A quantum dot of 24 unit cubes in four layers

Layer 1:
· · · · · ·
· A B C · ·
· D E F · ·
G H I · · ·

Layer 2:
· · · J K L
· M N O P ·
· Q R S · ·
T U V · · ·

Layer 3:
· · · · · ·
· · · · · ·
· W · · · ·
· · · · · ·

Layer 4:
· · · · · ·
· · · · · ·
· X · · · ·
· · · · · ·

Layers are stacked along z, with x to the right and y up the page. Bound the lowest eigenvalue λ of the continuum −∇² in the union of A to X, with ψ = 0 on its surface. How much does λ rise when one cube is removed?

Bounds, including those on each rise, are rounded outwards (lower ones down, upper ones up). Gaps and rises come from the printed bounds.

Enlarging the dot lowers λ, so the enclosing 6×4×4 box gives λ ≥ π²(1/36 + 1/16 + 1/16) ≥ 1.507. The ball of the same volume 24, with a radius just under 1.7895, lies lower too (Faber–Krahn), so λ ≥ π²/1.7895² ≥ 3.082. Along a wall-to-wall chord of length ℓ, the kinetic energy is at least π²/ℓ² per unit probability. Summed over the axis-parallel chords through a point, 1/ℓ² is 1/16 + 1/9 + 1/9 = 41/144 in D and Q; 1/16 + 1/9 + 1/4 = 61/144 in M, N and O; 1/9 + 1/9 + 1/4 = 17/36 in A, B, E, H, I, R, S, U and V; 1/9 + 1/4 + 1/4 = 11/18 in C and F; 1/9 + 1/9 + 1 = 11/9 in J; 1/16 + 1/4 + 1 = 21/16 in P; and no less in G, K, L, T, W and X. So λ ≥ 41π²/144 ≥ 2.810.

A plane section, which costs at least its own lowest level (certified separately), can replace two of the chords. Each cube then pays for its section and for the chord normal to it.

normal | sections and their lower bounds | a cheapest cube | λ ≥
x | ADHMQUWX 3.26; BEINRV 3.56; CFJOS 4.69; GT, KP 12.33; L 19.73 | M: 3.26 + π²/16 | 3.87
y | DEFQRSWX 3.47; ABCMNOP 3.49; GHITUV 3.56; JKL 10.96 | D: 3.47 + π²/9 | 4.56
z | JKLMNOPQRSTUV 2.56; ABCDEFGHI 2.68; W, X 19.73 | Q: 2.56 + π²/16 | 3.17

The inscribed 3×2×2 box ABCDEFMNOQRS gives λ ≤ 11π²/18 ≤ 6.032. A better trial state mixes the normalized ground states of two boxes, each extended by zero: u₁ on ABCDEFMNOQRS (3×2×2, level 6.032) and u₂ on ABDEHIMNQRUV (2×3×2, level 6.032). Where they overlap, (∫uᵢuⱼ, ∫∇uᵢ·∇uⱼ) is (0.656, 3.06) for u₁u₂. These are rounded to the safe side, and ψ = u₁ + u₂ has ∫ψ² ≥ 3.312 and ∫|∇ψ|² ≤ 18.184, so λ ≤ 5.491.

Hersch's method gives each shared face its own number p, and adds p∫ψ² over that face to the energy on one side and −p∫ψ² on the other, which changes nothing in total. Each cube then separates into intervals with these Robin coefficients at their ends (∞ at walls), and λ is at least the lowest cube's level. The table gives each interval's two coefficients and its ground state, with rounded constants and coordinates measured within the cube, and adds up the exact levels, each rounded down.

cube | x ends: ground state | y | z | level ≥
A | (∞, −0.5): sin(1.17x) | (−0.5, ∞): sin(1.17(1−y)) | (∞, −0.1): sin(1.50z) | 1.35 + 1.35 + 2.26 = 4.96
B | (0.5, 0.5): cos(0.960x − 0.48) | (−0.4, ∞): sin(1.26(1−y)) | (∞, 0): sin(πz/2) | 0.92 + 1.59 + 2.46 = 4.97
C | (−0.5, ∞): sin(1.17(1−x)) | (−0.3, ∞): sin(1.35(1−y)) | (∞, −0.3): sin(1.35z) | 1.35 + 1.82 + 1.82 = 4.99
D | (∞, −0.3): sin(1.35x) | (0.4, 0.5): cos(0.914y − 0.41) | (∞, −0.1): sin(1.50z) | 1.82 + 0.83 + 2.26 = 4.91
E | (0.3, 1.1): cos(1.07x − 0.27) | (1.1, 0.4): cos(1.12y − 0.78) | (∞, 0): sin(πz/2) | 1.14 + 1.25 + 2.46 = 4.85
F | (−1.1, ∞): sinh(0.553(1−x)) | (∞, 0.3): sin(1.74y) | (∞, −0.1): sin(1.50z) | −0.31 + 3.03 + 2.26 = 4.98
G | (∞, −2.7): sinh(2.67x) | (∞, ∞): sin(πy) | (∞, −0.1): sin(1.50z) | −7.16 + 9.86 + 2.26 = 4.96
H | (2.7, −0.2): sin(1.02x + 0.36) | (∞, −0.4): sin(1.26y) | (∞, −0.1): sin(1.50z) | 1.03 + 1.59 + 2.26 = 4.88
I | (0.2, ∞): sin(1.69(1−x)) | (∞, −1.1): sinh(0.553y) | (∞, 0): sin(πz/2) | 2.85 − 0.31 + 2.46 = 5.00
J | (∞, 1.8): sin(2.25x) | (−3.1, ∞): sinh(3.09(1−y)) | (∞, ∞): sin(πz) | 5.04 − 9.54 + 9.86 = 5.36
K | (−1.8, 3.8): sinh(1.76(1−x) + 0.50) | (−1.5, ∞): sinh(1.29(1−y)) | (∞, ∞): sin(πz) | −3.11 − 1.66 + 9.86 = 5.09
L | (−3.8, ∞): sinh(3.80(1−x)) | (∞, ∞): sin(πy) | (∞, ∞): sin(πz) | −14.42 + 9.86 + 9.86 = 5.30
M | (∞, −0.5): sin(1.17x) | (−0.7, ∞): sin(0.921(1−y)) | (0.1, ∞): sin(1.63(1−z)) | 1.35 + 0.84 + 2.66 = 4.85
N | (0.5, 0.4): cos(0.914x − 0.50) | (−0.4, ∞): sin(1.26(1−y)) | (0, ∞): cos(πz/2) | 0.83 + 1.59 + 2.46 = 4.88
O | (−0.4, 3.1): sin(0.866(1−x) + 0.27) | (−0.2, 3.1): sin(1.06(1−y) + 0.33) | (0.3, ∞): sin(1.74(1−z)) | 0.74 + 1.11 + 3.03 = 4.88
P | (−3.1, ∞): sinh(3.09(1−x)) | (∞, 1.5): sin(2.17y) | (∞, ∞): sin(πz) | −9.54 + 4.72 + 9.86 = 5.04
Q | (∞, −0.2): sin(1.43x) | (0.5, 0.7): cos(1.04y − 0.45) | (0.1, 3.8): sin(1.31(1−z) + 0.33) | 2.05 + 1.08 + 1.72 = 4.85
R | (0.2, 1.2): cos(1.04x − 0.19) | (1.2, 0.4): cos(1.14y − 0.81) | (0, ∞): cos(πz/2) | 1.09 + 1.31 + 2.46 = 4.86
S | (−1.2, ∞): sinh(0.790(1−x)) | (∞, 0.2): sin(1.69y) | (0.1, ∞): sin(1.63(1−z)) | −0.63 + 2.85 + 2.66 = 4.88
T | (∞, −2.7): sinh(2.67x) | (∞, ∞): sin(πy) | (0.1, ∞): sin(1.63(1−z)) | −7.16 + 9.86 + 2.66 = 5.36
U | (2.7, −0.3): sin(0.927x + 0.33) | (∞, −0.5): sin(1.17y) | (0.1, ∞): sin(1.63(1−z)) | 0.85 + 1.35 + 2.66 = 4.86
V | (0.3, ∞): sin(1.74(1−x)) | (∞, −1.2): sinh(0.790y) | (0, ∞): cos(πz/2) | 3.03 − 0.63 + 2.46 = 4.86
W | (∞, ∞): sin(πx) | (∞, ∞): sin(πy) | (−3.8, 3.8): exp(−3.8z) | 9.86 + 9.86 − 14.44 = 5.28
X | (∞, ∞): sin(πx) | (∞, ∞): sin(πy) | (−3.8, ∞): sinh(3.80(1−z)) | 9.86 + 9.86 − 14.42 = 5.30

Hence λ ≥ 4.85, set by E, M and Q, which beats the planes' 4.56. Subdividing tightens this. Each row below uses the optimal p on its grid for the lower bound, and Rayleigh–Ritz with piecewise triquadratic functions for the upper one. Graded parts grow as 1:3:5 from both ends.

parts per side | numbers p | functions | lower | upper | gap/upper | time
1 | 38 | 83 | 4.90 | 5.17 | 5.2% | 10 ms
2 equal | 440 | 1047 | 4.99 | 5.12 | 2.5% | 80 ms
4 equal | 4064 | 10223 | 5.046 | 5.106 | 1.2% | 1.5 s
4 graded | 4064 | 10223 | 5.059 | 5.102 | 0.84% | 1.5 s
6 graded | 14328 | 36743 | 5.077 | 5.100 | 0.45% | 14 s

Removing a cube can only raise λ. The same method encloses the new level, here for seven of the cubes, favouring the well-occupied ones, beside the (uncertified) probability that each held before. Rises are measured from [5.077, 5.100].

removed | probability | lower | upper | rise
A | 3.2% | 5.70 | 5.83 | 11% to 15%
B | 8.2% | 6.29 | 6.41 | 23% to 27%
D | 8.8% | 6.40 | 6.53 | 25% to 29%
E | 18% | 8.47 | 8.76 | 66% to 73%
I | 3.0% | 5.646 | 5.703 | 10% to 13%
Q, which cuts off WX | 9.9% | 6.43 | 6.55 | 26% to 30%
R | 18% | 8.68 | 8.96 | 70% to 77%